Twelve neutrons in the 0k17/2 shell with an attraction in J = 6 pairs alone: bounds on the lowest I = 18 level

Twelve neutrons occupy one j = 17/2 orbit, a finite basis of 18 states. In MeV,
H = −n₆,
where n_J counts the pairs of angular momentum J = 0, 2, …, 16. The lowest level thus has as many J = 6 pairs as its quantum numbers permit. Bound E, the lowest of the 29 levels with total spin I = 18.

Bounds are rounded outwards (lower ones down, upper ones up), and the certificate's collected terms down. Gaps and percentages come from the printed numbers.

⟨H⟩ depends only on the mean n_J ≥ 0, so minimizing it under any conditions that every state obeys bounds E from below. There are 12·11/2 = 66 pairs, so E ≥ 66·(−1) = −66. Written as a sum over pairs, I² fixes X = 6 n₂ + 20 n₄ + 42 n₆ + 72 n₈ + 110 n₁₀ + 156 n₁₂ + 210 n₁₄ + 272 n₁₆ at I(I + 1) + 12·10·j(j + 1) = 342 + 9690 = 10032. These sum rules give −34.44, at n₆ = 792/23 and n₁₆ = 726/23.

The square of the rank-k multipole operator (k = 2, …, 17) can't be negative. Recoupled into pairs, it is G_k = 12 + 2 Σ R_k(J) n_J ≥ 0, with R_k(J) = −18{17/2 17/2 J; 17/2 17/2 k} (a 6j symbol). The six holes form pairs too. In a channel of w = 2J + 1 states, reordering the operators counts h_J = n_J + w(1 − 2·12/18) ≥ 0 of them, so n₀ ≥ 1/3, n₂ ≥ 5/3, n₄ ≥ 3, n₆ ≥ 13/3, n₈ ≥ 17/3, n₁₀ ≥ 7, n₁₂ ≥ 25/3, n₁₄ ≥ 29/3 and n₁₆ ≥ 11. With v particles unpaired (the seniority), the quasi-spin Casimir gives n₀ = (12 − v)(8 − v)/36. The levels divide into 5 with v = 4 and 24 with v = 6, so n₀ ≤ 8/9.

Of these 26 inequalities the minimum violates 14. Each step imposes the violated one that raises the bound most. Only the closest runners-up are named, and bounds come from the unrounded minima.
1. G₄ = 12 + (14212 n₀ + 9229 n₂ + 763 n₄ − 5474 n₆ − 5126 n₈ + 935 n₁₀ + 5489 n₁₂ + 440 n₁₄ − 6256 n₁₆)/7106 is −42.3 there. Imposing G₄ ≥ 0 gives E ≥ −21.85, at n₆ ≈ 21.84, n₁₂ ≈ 2.94 and n₁₄ ≈ 41.22. In its place, G₉ (which was −14) would give −25.52, G₁₅ (which was −9.5) would give −26.62 and G₇ (which was −7.7) would give −27.64.
2. Imposing n₈ ≥ 17/3 gives E ≥ −17.00, at n₆ ≈ 17.00, n₈ = 17/3, n₁₂ ≈ 3.52 and n₁₄ ≈ 39.81. In its place, n₁₀ ≥ 7 would give −18.94, n₄ ≥ 3 would give −19.42 and G₁₅ (which was −1.7) would give −20.65.
3. Imposing n₁₀ ≥ 7 gives E ≥ −14.12, at n₆ ≈ 14.12, n₈ = 17/3, n₁₀ = 7, n₁₄ ≈ 38.81 and n₁₆ ≈ 0.411. In its place, n₄ ≥ 3 would give −14.58.
4. Imposing n₄ ≥ 3 gives E ≥ −11.60, at n₄ = 3, n₆ ≈ 11.60, n₈ = 17/3, n₁₀ = 7, n₁₄ ≈ 35.96 and n₁₆ ≈ 2.78. In its place, G₁₅ (which was −1.7) would give −12.89.
5. Imposing n₂ ≥ 5/3 gives E ≥ −10.69, at n₂ = 5/3, n₄ = 3, n₆ ≈ 10.68, n₈ = 17/3, n₁₀ = 7, n₁₄ ≈ 32.21 and n₁₆ ≈ 5.78. In its place, G₉ (which was −20) would give −11.19.
6. G₉ = 12 − (222870 n₀ − 47265 n₂ − 38985 n₄ + 72885 n₆ − 66921 n₈ + 48371 n₁₀ − 43813 n₁₂ + 78416 n₁₄ + 11084 n₁₆)/111435 is −16.1 there. Imposing G₉ ≥ 0 gives E ≥ −10.35, at n₂ = 5/3, n₄ = 3, n₆ ≈ 10.35, n₈ = 17/3, n₁₀ = 7, n₁₂ ≈ 10.27, n₁₄ ≈ 14.24 and n₁₆ ≈ 13.82. In its place, n₁₂ ≥ 25/3 would give −10.41.
7. Imposing n₀ ≥ 1/3 gives E ≥ −10.23, at n₀ = 1/3, n₂ = 5/3, n₄ = 3, n₆ ≈ 10.22, n₈ = 17/3, n₁₀ = 7, n₁₂ ≈ 10.24, n₁₄ ≈ 13.28 and n₁₆ ≈ 14.59. In its place, G₁₂ (which was −0.21) would give −10.32.
Now all 26 hold. For a certificate, subtract the conditions with rounded multipliers, collect terms, and give all 66 pairs the lowest coefficient:
H ≥ H − 0.3057 G₄ − 0.8257 h₈ − 0.4175 h₁₀ − 0.8086 h₄ − 0.5051 h₂ − 0.02075 G₉ − 0.3677 h₀ − 0.004444 (X − 10032)
≥ 51.6564 − 0.9376 n₀ − 0.9376 n₂ − 0.9376 n₄ − 0.9376 n₆ − 0.9377 n₈ − 0.9376 n₁₀ − 0.9376 n₁₂ − 0.9376 n₁₄ − 0.9376 n₁₆
≥ 51.6564 − 66·0.9377 ≥ −10.24. The unrounded certificate, which isn't printed, proves the stronger −10.23.
Leaving out one group at a time, the linear program falls to −12.39 without the hole pairs, to −12.16 without the even-rank G_k and to −10.29 without the odd-rank G_k, and can spare seniority.

Trial states in this sector bound E from above. One of greatest G₂, with n_J ≈ 0.65, 2.39, 4.55, 5.90, 7.02, 8.24, 9.75, 11.82, 15.68, gives E ≤ −5.89. The best I = 18 vector in 180 determinants (30 ms), with n_J ≈ 0.39, 2.19, 3.49, 7.10, 6.76, 8.76, 10.23, 12.29, 14.79, gives E ≤ −7.09. The best vector's excess of 3.15 MeV over −10.24 comes from the certificate's terms (multiplier times value in the unrounded state), led by 0.8257·1.09 for h₈ (29%), 0.3057·2.45 for G₄ (24%), 0.4175·1.76 for h₁₀ (23%), 0.8086·0.487 for h₄ (13%) and 0.5051·0.522 for h₂ (8%).

For O of the form a†a†a† (T1) or a†a†a (T2), the three-body terms of O†O + OO† ≥ 0 cancel, which leaves 46 matrix conditions on the n_J, of size ≤ 9. Step 7 violates 19, above all T2 at rank 13/2. That one implies 33 n₀ + 15 n₂ + 71 n₄ − 46 n₆ + 67 n₈ + 14 n₁₀ − 10 n₁₂ − 12 n₁₄ − 11 n₁₆ ≥ 0, where step 7 has −166, and this cut alone gives −9.04. With all 46, a minimum (uncertified) has n_J ≈ 0.34, 1.96, 3.71, 8.23, 6.47, 7.17, 10.27, 13.40, 14.45.
conditions | E ≥ | gap | time
sum rules | −34.44 | 1848% | <1 ms
linear program | −10.23 | 212% | 3 ms
+ T1 | −10.23 | 212% | 30 ms
+ T2 | −8.23 | 77% | 60 ms
Gaps to the upper bound are shares of the 1.48 MeV of binding below −5.61, the mean energy of all states. So −8.23 ≤ E ≤ −7.09 MeV, with the lower bound from the T2 row, whose own certificate isn't printed.

Nearby spins have these numbers of levels, two lower bounds and upper bound.
I | levels | linear program | + T1, T2 | E ≤
14 | 37 | −10.81 | −8.64 | −7.64
15 | 31 | −10.68 | −8.55 | −7.38
16 | 34 | −10.54 | −8.45 | −7.56
17 | 26 | −10.39 | −8.35 | −7.15
18 | 29 | −10.23 | −8.23 | −7.09
19 | 22 | −10.06 | −8.12 | −6.86
20 | 23 | −9.88 | −7.99 | −7.02
21 | 18 | −9.70 | −7.86 | −6.81
A further trial vector, of unrestricted spin, puts the ground state at or below −8.26. Run on all 36 possible spins, listed or not, the linear program leaves I ≤ 27 for it, the least bound among the rest being −8.14 at I = 28. Adding T1 and T2 leaves I ≤ 17, the least bound among the rest being −8.23 at I = 18.